Lowest level of a dodecomino with hard, attractive and free walls

· A B · ·
· C D E F
· G H I ·
J K · · ·
L · · · ·

In the union of these 12 unit squares, a particle has the energy ∫|∇ψ|² + ∮αψ², so that ∂ψ/∂n + αψ = 0 on the boundary. Here α = 0 (free, or Neumann) along the right of F; α = −2 along the right of K, the top of AB and the right of B; and α = ∞ (hard, ψ = 0) on every other wall. Bound the lowest eigenvalue λ, in the continuum, and decide its sign. How does λ respond to a change of one wall?

Bounds are rounded outwards (lower ones down, upper ones up). Gaps come from the printed numbers.

Along a straight run of squares, the energy per unit probability is at least the lowest level of an interval with the same length and end coefficients.

direction | runs | length | α at the ends | level ≥
along x | AB, JK | 2 | −2, ∞ | −3.995
along x | CDEF | 4 | 0, ∞ | 0.154
along x | GHI | 3 | ∞, ∞ | 1.096
along x | L | 1 | ∞, ∞ | 9.869
along y | ACGK | 4 | −2, ∞ | −4.000
along y | BDH | 3 | −2, ∞ | −4.000
along y | EI, JL | 2 | ∞, ∞ | 2.467
along y | F | 1 | ∞, ∞ | 9.869

No square's two runs are cheaper than A's, so slicing gives λ ≥ −7.995.

From above, try a piecewise bilinear ψ with these corner values:

 ·  0  2 17  ·  ·
 ·  0  0  0  0  0
 ·  0  0  0  0  0
 0  0  0  0  0  ·
 0  0  0  ·  ·  ·
 0  0  ·  ·  ·  ·

Summed over A to L, ∫|∇ψ|² = (16 + 1104 + 0 + 0 + 0 + 0 + 0 + 0 + 0 + 0 + 0 + 0)/6 = 560/3 and ∫ψ² = (16 + 1308 + 0 + 0 + 0 + 0 + 0 + 0 + 0 + 0 + 0 + 0)/36 = 331/9. The integral of ψ² is 620/3 where α = −2. So λ ≤ −2040/331 ≤ −6.163.

Hersch's method gives each shared edge its own number p, and adds p∫ψ² over that edge to the energy on one side and −p∫ψ² on the other, which changes nothing in total. Each square then separates into intervals with these Robin coefficients at their ends (α at walls), and λ is at least the lowest square's level. The table gives each interval's two coefficients and its ground state, with rounded constants and coordinates measured within the square, and adds up the exact levels, each rounded down.

square | x ends: ground state | y ends: ground state | level ≥
A | (∞, −2): sinh(1.92x) | (1.2, −2): cosh(2.02y + 0.68) | −3.668 − 4.073 = −7.741
B | (2, −2): exp(2x) | (3.4, −2): sinh(1.98y + 0.67) | −4.000 − 3.921 = −7.921
C | (∞, −2.6): sinh(2.57x) | (3.4, −1.2): sinh(1.06y + 0.32) | −6.604 − 1.117 = −7.721
D | (2.6, 3.7): sin(1.99(1−x) + 0.49) | (2.4, −3.4): cosh(3.40y + 0.88) | 3.973 − 11.569 = −7.596
E | (−3.7, 4.2): sinh(3.70(1−x) + 1.4) | (3.5, ∞): sin(2.52(1−y)) | −13.688 + 6.340 = −7.348
F | (−4.2, 0): cosh(4.20(1−x)) | (∞, ∞): sin(πy) | −17.656 + 9.869 = −7.787
G | (∞, 0.7): sin(1.92x) | (2, −3.4): cosh(3.40y + 0.67) | 3.687 − 11.574 = −7.887
H | (−0.7, −1.2): cosh(1.54x − 0.49) | (∞, −2.4): sinh(2.36y) | −2.365 − 5.558 = −7.923
I | (1.2, ∞): sin(2.09(1−x)) | (∞, −3.5): sinh(3.49y) | 4.375 − 12.205 = −7.830
J | (∞, −3.8): sinh(3.80x) | (4.2, ∞): sin(2.59(1−y)) | −14.411 + 6.703 = −7.708
K | (3.8, −2): sinh(1.98x + 0.58) | (∞, −2): sinh(1.92y) | −3.905 − 3.668 = −7.573
L | (∞, ∞): sin(πx) | (∞, −4.2): sinh(4.20y) | 9.869 − 17.625 = −7.756

Hence λ ≥ −7.923, set by H. Subdividing tightens this. Each row below uses the optimal p on its grid for the lower bound, and Rayleigh–Ritz with piecewise biquadratic functions for the upper one. The best trial state's kinetic energy is 8.56. Graded parts grow as 1:3:5:… from both ends.

parts per side | numbers p | functions | lower | upper | gap/kinetic energy | time
1 | 14 | 36 | −7.916 | −7.627 | 3.4% | 9 ms
2 equal | 76 | 170 | −7.897 | −7.783 | 1.3% | 20 ms
4 graded | 344 | 726 | −7.869 | −7.818 | 0.60% | 60 ms
8 graded | 1456 | 2990 | −7.852 | −7.830 | 0.26% | 0.2 s
16 graded | 5984 | 12126 | −7.8435 | −7.8342 | 0.11% | 0.9 s

The attraction pulls λ below zero, which the bilinear trial state is the first to prove.

With a single wall changed, the same two methods give these enclosures of λ, for seven of the 14 walls.

wall | α | lower | upper
right of F | 0 → ∞ | −7.847 | −7.833
right of B | −2 → 0 | −3.332 | −3.325
right of K | −2 → 0 | −7.847 | −7.833
top of AB | −2 → 0 | −2.336 | −2.274
bottom of F | ∞ → 0 | −7.847 | −7.833
top of EF | ∞ → 0 | −7.882 | −7.880
right of I | ∞ → 0 | −7.847 | −7.833